An exotic atom with one τ⁻, two π⁻ and one μ⁻ around a charge 5

One τ⁻, two π⁻ and one μ⁻, with masses rounded to 17, 4/3 and 1, move in the continuum around a fixed point charge, with Coulomb forces alone: H = Σ (pᵢ²/(2mᵢ) − 5/rᵢ) + Σ 1/rᵢⱼ. The π⁻ are bosons. Bound the lowest energy E.

Final and intermediate bounds are rounded outwards (lower ones down, upper ones up). Gaps come from the printed bounds.

1. No repulsion. The 1s orbitals have exponents 85, 20/3 and 5 and energies −425/2, −50/3 and −25/2, so E ≥ −425/2 − 2·(50/3) − 25/2 = −775/3 ≥ −258.34.

2. Pair projections. By Cauchy–Schwarz, 1/rᵢⱼ is at least 1/⟨rᵢⱼ⟩ times the projector on both being in 1s. For 1s exponents a and b, ⟨r⟩ = 3/(2a) + 3/(2b) − (3a² + 7ab + 3b²)/(2(a + b)³). With lengths in units of 1/5:
τ⁻π⁻: ⟨r⟩ = 3/34 + 3/(8/3) − (3·17² + 7·17·(4/3) + 3·(4/3)²)/(2·(55/3)³) ≤ 1.130, and 5/1.130 ≥ 4.424
τ⁻μ⁻: ⟨r⟩ = 3/34 + 3/2 − (3·17² + 7·17 + 3·1²)/(2·18³) ≤ 1.504, and 5/1.504 ≥ 3.324
π⁻π⁻: ⟨r⟩ = 35/(16·(4/3)) ≤ 1.641, and 5/1.641 ≥ 3.046
π⁻μ⁻: ⟨r⟩ = 3/(8/3) + 3/2 − (3·(4/3)² + 7·(4/3) + 3·1²)/(2·(7/3)³) ≤ 1.930, and 5/1.930 ≥ 2.590
Leaving 1s costs at least 159.37 for τ⁻, 12.5 for π⁻ and 9.37 for μ⁻. The projectors commute, so it's enough to list the extra energy by how many of each species stay in 1s:
(1, 2, 1): 2·4.424 + 3.324 + 3.046 + 2·2.590 = 20.398
(1, 2, 0): 9.37 + 2·4.424 + 3.046 = 21.264
(1, 1, 1): 12.5 + 4.424 + 3.324 + 2.590 = 22.838
(0, 2, 1): 159.37 + 3.046 + 2·2.590 = 167.596
In all other cases the excitations alone cost more than the first row. The least is at (1, 2, 1), so E ≥ −775/3 + 20.398 ≥ −237.94.

3. A trial state. The orbital e^(−ar) has ⟨p²⟩ = a² and ⟨1/r⟩ = a, and repels e^(−br) by ab(a² + 3ab + b²)/(a + b)³. Use e^(−85r) for τ⁻, e^(−4.7r) for π⁻ and e^(−3r) for μ⁻.
τ⁻: 85²/34 − 5·85 = −212.5
π⁻: 4.7²/(8/3) − 5·4.7 ≤ −15.21
μ⁻: 3²/2 − 5·3 = −10.5
τ⁻π⁻: ⟨1/r⟩ = 85·4.7·(85² + 3·85·4.7 + 4.7²)/89.7³ ≤ 4.675
τ⁻μ⁻: ⟨1/r⟩ = 85·3·(85² + 3·85·3 + 3²)/88³ ≤ 2.994
π⁻π⁻: ⟨1/r⟩ = 5·4.7/8 ≤ 2.938
π⁻μ⁻: ⟨1/r⟩ = 4.7·3·(4.7² + 3·4.7·3 + 3²)/7.7³ ≤ 2.267
E ≤ −212.5 − 2·15.21 − 10.5 + 2·4.675 + 2.994 + 2.938 + 2·2.267 ≤ −233.60.

Result: −237.94 ≤ E ≤ −233.60. The gap is 17.5% of the trial energy's rise above step 1, 24.74. The trial orbitals correspond to charges of about 5.00 for τ⁻, 3.53 for π⁻ and 3.00 for μ⁻.

Second case. One τ⁻, two π⁻ and one μ⁻, with masses rounded to 17, 4/3 and 1, move in the continuum around a fixed point charge, with Coulomb forces alone: H = Σ (pᵢ²/(2mᵢ) − 8/rᵢ) + Σ 1/rᵢⱼ.

1. No repulsion. The 1s orbitals have exponents 136, 32/3 and 8 and energies −544, −128/3 and −32, so E ≥ −544 − 2·(128/3) − 32 = −1984/3 ≥ −661.34.

2. Pair projections. With lengths in units of 1/8:
τ⁻π⁻: ⟨r⟩ = 3/34 + 3/(8/3) − (3·17² + 7·17·(4/3) + 3·(4/3)²)/(2·(55/3)³) ≤ 1.130, and 8/1.130 ≥ 7.079
τ⁻μ⁻: ⟨r⟩ = 3/34 + 3/2 − (3·17² + 7·17 + 3·1²)/(2·18³) ≤ 1.504, and 8/1.504 ≥ 5.319
π⁻π⁻: ⟨r⟩ = 35/(16·(4/3)) ≤ 1.641, and 8/1.641 ≥ 4.875
π⁻μ⁻: ⟨r⟩ = 3/(8/3) + 3/2 − (3·(4/3)² + 7·(4/3) + 3·1²)/(2·(7/3)³) ≤ 1.930, and 8/1.930 ≥ 4.145
Leaving 1s costs at least 408 for τ⁻, 32 for π⁻ and 24 for μ⁻.
(1, 2, 1): 2·7.079 + 5.319 + 4.875 + 2·4.145 = 32.642
(1, 2, 0): 24 + 2·7.079 + 4.875 = 43.033
(1, 1, 1): 32 + 7.079 + 5.319 + 4.145 = 48.543
(0, 2, 1): 408 + 4.875 + 2·4.145 = 421.165
In all other cases the excitations alone cost more than the first row. The least is at (1, 2, 1), so E ≥ −1984/3 + 32.642 ≥ −628.70.

3. A trial state. Use e^(−136r) for τ⁻, e^(−9r) for π⁻ and e^(−6r) for μ⁻.
τ⁻: 136²/34 − 8·136 = −544
π⁻: 9²/(8/3) − 8·9 ≤ −41.62
μ⁻: 6²/2 − 8·6 = −30
τ⁻π⁻: ⟨1/r⟩ = 136·9·(136² + 3·136·9 + 9²)/145³ ≤ 8.933
τ⁻μ⁻: ⟨1/r⟩ = 136·6·(136² + 3·136·6 + 6²)/142³ ≤ 5.980
π⁻π⁻: ⟨1/r⟩ = 5·9/8 = 5.625
π⁻μ⁻: ⟨1/r⟩ = 9·6·(9² + 3·9·6 + 6²)/15³ = 4.464
E ≤ −544 − 2·41.62 − 30 + 2·8.933 + 5.980 + 5.625 + 2·4.464 ≤ −618.84.

Result: −628.70 ≤ E ≤ −618.84. The gap is 23.2% of the trial energy's rise above step 1, 42.5. The trial orbitals correspond to charges of about 8.00 for τ⁻, 6.75 for π⁻ and 6.00 for μ⁻.

Third case. One τ⁻, two π⁻ and one μ⁻, with masses rounded to 17, 4/3 and 1, move in the continuum around a fixed point charge, with Coulomb forces alone: H = Σ (pᵢ²/(2mᵢ) − 30/rᵢ) + Σ 1/rᵢⱼ.

1. No repulsion. The 1s orbitals have exponents 510, 40 and 30 and energies −7650, −600 and −450, so E ≥ −7650 − 2·600 − 450 = −9300.

2. Pair projections. With lengths in units of 1/30:
τ⁻π⁻: ⟨r⟩ = 3/34 + 3/(8/3) − (3·17² + 7·17·(4/3) + 3·(4/3)²)/(2·(55/3)³) ≤ 1.130, and 30/1.130 ≥ 26.54
τ⁻μ⁻: ⟨r⟩ = 3/34 + 3/2 − (3·17² + 7·17 + 3·1²)/(2·18³) ≤ 1.504, and 30/1.504 ≥ 19.94
π⁻π⁻: ⟨r⟩ = 35/(16·(4/3)) ≤ 1.641, and 30/1.641 ≥ 18.28
π⁻μ⁻: ⟨r⟩ = 3/(8/3) + 3/2 − (3·(4/3)² + 7·(4/3) + 3·1²)/(2·(7/3)³) ≤ 1.930, and 30/1.930 ≥ 15.54
Leaving 1s costs at least 5737.5 for τ⁻, 450 for π⁻ and 337.5 for μ⁻.
(1, 2, 1): 2·26.54 + 19.94 + 18.28 + 2·15.54 = 122.38
(1, 2, 0): 337.5 + 2·26.54 + 18.28 = 408.86
(1, 1, 1): 450 + 26.54 + 19.94 + 15.54 = 512.02
(0, 2, 1): 5737.5 + 18.28 + 2·15.54 = 5786.86
In all other cases the excitations alone cost more than the first row. The least is at (1, 2, 1), so E ≥ −9300 + 122.38 ≥ −9177.7.

3. A trial state. Use e^(−510r) for τ⁻, e^(−38r) for π⁻ and e^(−28r) for μ⁻.
τ⁻: 510²/34 − 30·510 = −7650
π⁻: 38²/(8/3) − 30·38 = −598.5
μ⁻: 28²/2 − 30·28 = −448
τ⁻π⁻: ⟨1/r⟩ = 510·38·(510² + 3·510·38 + 38²)/548³ ≤ 37.65
τ⁻μ⁻: ⟨1/r⟩ = 510·28·(510² + 3·510·28 + 28²)/538³ ≤ 27.86
π⁻π⁻: ⟨1/r⟩ = 5·38/8 = 23.75
π⁻μ⁻: ⟨1/r⟩ = 38·28·(38² + 3·38·28 + 28²)/66³ ≤ 20.06
E ≤ −7650 − 2·598.5 − 448 + 2·37.65 + 27.86 + 23.75 + 2·20.06 ≤ −9127.9.

Result: −9177.7 ≤ E ≤ −9127.9. The gap is 28.9% of the trial energy's rise above step 1, 172.1. The trial orbitals correspond to charges of about 30.0 for τ⁻, 28.5 for π⁻ and 28.0 for μ⁻. Each particle outside 1s adds at least 286 in step 2, where (1, 2, 0) is the cheapest of all cases, so their mean number in the ground state is at most 49.8/286 ≤ 0.18.